Weighted clusters for the SU(3) Heisenberg model on a six-coordinated tetragonal net, J = (1, 1, 0.3)

SU(3) spins, each with three colours, sit on an infinite six-coordinated tetragonal net. Its 3D cell has four sites (A1 to A4), and A4(0,1,−1) is A4 shifted by (0,1,−1) cells. Each cell's twelve bonds form three symmetry classes:
class 1, J₁ = 1: A1–A3, A1–A4(0,1,−1), A2–A3(0,−1,−1), A2–A4 (making chains)
class 2, J₂ = 1: A1–A2, A1–A2(1,1,0), A3–A4, A3–A4(−1,1,0) (making chains)
class 3, J₃ = 0.3: A1–A1(0,0,1), A2–A2(0,0,1), A3–A3(0,0,1), A4–A4(0,0,1) (making chains)
H = Σ J Pᵢⱼ counts each bond once. Pᵢⱼ swaps two sites' colours. Bound the ground-state energy per site, e.

Bounds are rounded outwards (lower ones down, upper ones up). Gaps and percentages come from the printed numbers.

Let p₁, p₂, p₃ be the means of ⟨P⟩ over each class. Then e = p₁ + p₂ + 0.3 p₃. The contents of Young diagrams with at most three rows show 2p₁ + 2p₂ ≥ −2 on a four-arm star (A1, A2, A3, A2(1,1,0), A4(0,1,−1)) and 2p₁ + 2p₂ + 2p₃ ≥ −2 on a six-arm star (A1, A2, A3, A1(0,0,1), A1(0,0,−1), A2(1,1,0), A4(0,1,−1)). Multiplying by 0.35 and 0.15 and summing gives e ≥ −1.0000.

Any state bounds e from above. These repeat a unit along the given cell vectors, perhaps with commuting or disjoint gates on top, so that interval arithmetic can evaluate them on the infinite lattice.
optimized unit | repeated by | e ≤
eight unentangled spins | (1,0,0) (0,1,0) (0,0,2) | 10⁻⁶
two 10-site clusters | (1,0,0) (0,1,2) (0,1,−3) | −0.3181
two 10-site clusters joined by six 3-site and one 2-site gate | (1,0,0) (0,1,2) (0,1,−3) | −0.4231

For Anderson's cluster bound, spread one cell's total couplings, 4 for p₁, 4 for p₂ and 1.2 for p₃, over the matching terms in a cluster, to make an operator W. Averaged over its symmetry copies, ⟨W⟩ = 4e in the ground state, so e ≥ λ/4 for its lowest eigenvalue λ. The weights can be tuned, and other terms added with weights that cancel over equivalent places, since neither changes that average. These are four of 28 clusters tried with tuned weights, each the best trade-off of bound and simplicity in its size range, except II, picked as a weaker contrast:
I, A1 with its six neighbours: A1, A3, A4(0,1,−1), A1(0,0,1), A1(0,0,−1), A2, A2(1,1,0)
II, a square with four of its 16 neighbours: A1, A2, A2(0,0,1), A1(0,0,1), A3, A4, A3(0,0,1), A4(0,0,1)
III, A1 with its six neighbours and two further sites: A1, A3, A4(0,1,−1), A1(0,0,1), A1(0,0,−1), A2, A2(1,1,0), A4, A3(1,0,−1)
IV, A1 with its six neighbours and four further sites: A1, A3, A4(0,1,−1), A1(0,0,1), A1(0,0,−1), A2, A2(1,1,0), A4, A3(1,0,−1), A3(0,0,1), A4(0,1,−2)

The table has certified lower bounds on e, with the number of free weights in brackets. The gap is from a row's best bound to the best trial state's energy, relative to 1.1898, that state's depth below the infinite-temperature energy 23/30.
cluster | sites | bonds by class | equal weights | tuned weights | added pair terms | added three-site terms | gap | seconds
I | 7 | 2+2+2 | −0.9598 | none free | −0.9598 (1) | none free | 45% | 0.2
II | 8 | 4+4+4 | −1.0112 | −1.0112 (1) | none free | −1.0112 (2) | 49% | 0.3
III | 9 | 4+4+2 | −1.1177 | −0.9482 (2) | −0.9338 (4) | −0.9296 (7) | 43% | 0.7
IV | 11 | 6+4+4 | −1.2503 | −0.9480 (4) | −0.9283 (9) | not run | 42% | 9
On IV, tuned weights close 37% of the gap from −1.2503 and added pair terms 2.4%. The 7 sites of I beat the 8 of II by 0.0514.

Number the sites of III from 1 to 9. Each row's terms share its weight evenly.
for | terms | equal weight | mean in a ground state of that W | tuned weight
p₁ | 1–2, 1–3 | 2 | −0.028 | 3.6
p₁ | 6–8, 7–9 | 2 | −0.868 | 0.4
p₂ | 1–6, 1–7 | 2 | −0.028 | 3.6
p₂ | 2–8, 3–9 | 2 | −0.868 | 0.4
p₃ | 1–4, 1–5 | 1.2 | −0.742 | 1.2
Equal weights let p₂ be −0.868 on 2–8 but −0.028 on the equivalent 1–6. Tuning gives these two terms the weights 0.20 and 1.8, and both means become −0.485 in a mixture of the tuned W's lowest states. For the Young diagrams [5,3,1], [5,2,2], [4,3,2], [4,4,1], [3,3,3], W's lowest levels are −3.7928, −3.7814, −3.7452, −3.7370, −3.6692, and no other sector goes below the least of them. With these rounded weights, interval Cholesky factorization proves W ≥ −3.7928, so e ≥ −0.9482.

That optimum still tells apart operators that the lattice makes equivalent. Added terms equalize the set below, the best of up to four tried, using one of the two further free weights.
added terms | mean beforehand | weight
P on 1–8, 1–9 | 0.396 | −0.11
P on 2–6, 3–7 | 1.000 | 0.11
The five earlier weights are now 3.26, 0.74, 3.26, 0.74, 1.2. With this rounding, W ≥ −3.7353, so e ≥ −0.9339, a gain of 0.0143. The table's −0.9338 comes from a separate certificate, with all four free weights tuned to seven decimals.

The best lower bound is the table's entry for IV with added pair terms, whose certificate isn't printed. So −0.9283 ≤ e ≤ −0.4231, which is 0.4231 to 0.9283 below the unentangled state's 0.
uncertified mean | optimum of cluster IV | best trial state | difference × coefficient in e
p₁ | −0.4602 | −0.1633 | 0.2969
p₂ | −0.4873 | −0.3295 | 0.1578
p₃ | 0.0642 | 0.2322 | 0.0504
The last column adds up to 0.5051, which differs from cluster IV's gap of 0.5052 owing to rounding.

Retuning cluster III, without added terms, at other values of J₂ gives these bounds, beside its uncertified means:
J₂ | e ≥ | p₁ | p₂ | p₃
0.25 | −0.8736 | −0.94 | 0.17 | 0.08
0.5 | −0.8494 | −0.87 | 0.02 | 0.05
0.75 | −0.8680 | −0.75 | −0.18 | 0.05
1.25 | −1.1030 | −0.23 | −0.72 | 0.09
1.5 | −1.2970 | −0.10 | −0.82 | 0.12
2 | −1.7325 | 0.03 | −0.91 | 0.18
Used as a trial state at another J₂, the original ground state has energy e + (p₂)(J₂ − 1), which can't be below that row's bound. Since e ≤ −0.4231, J₂ = 0.25 gives p₂ ≤ (−0.8736 + 0.4231)/(−0.75) ≤ 0.601.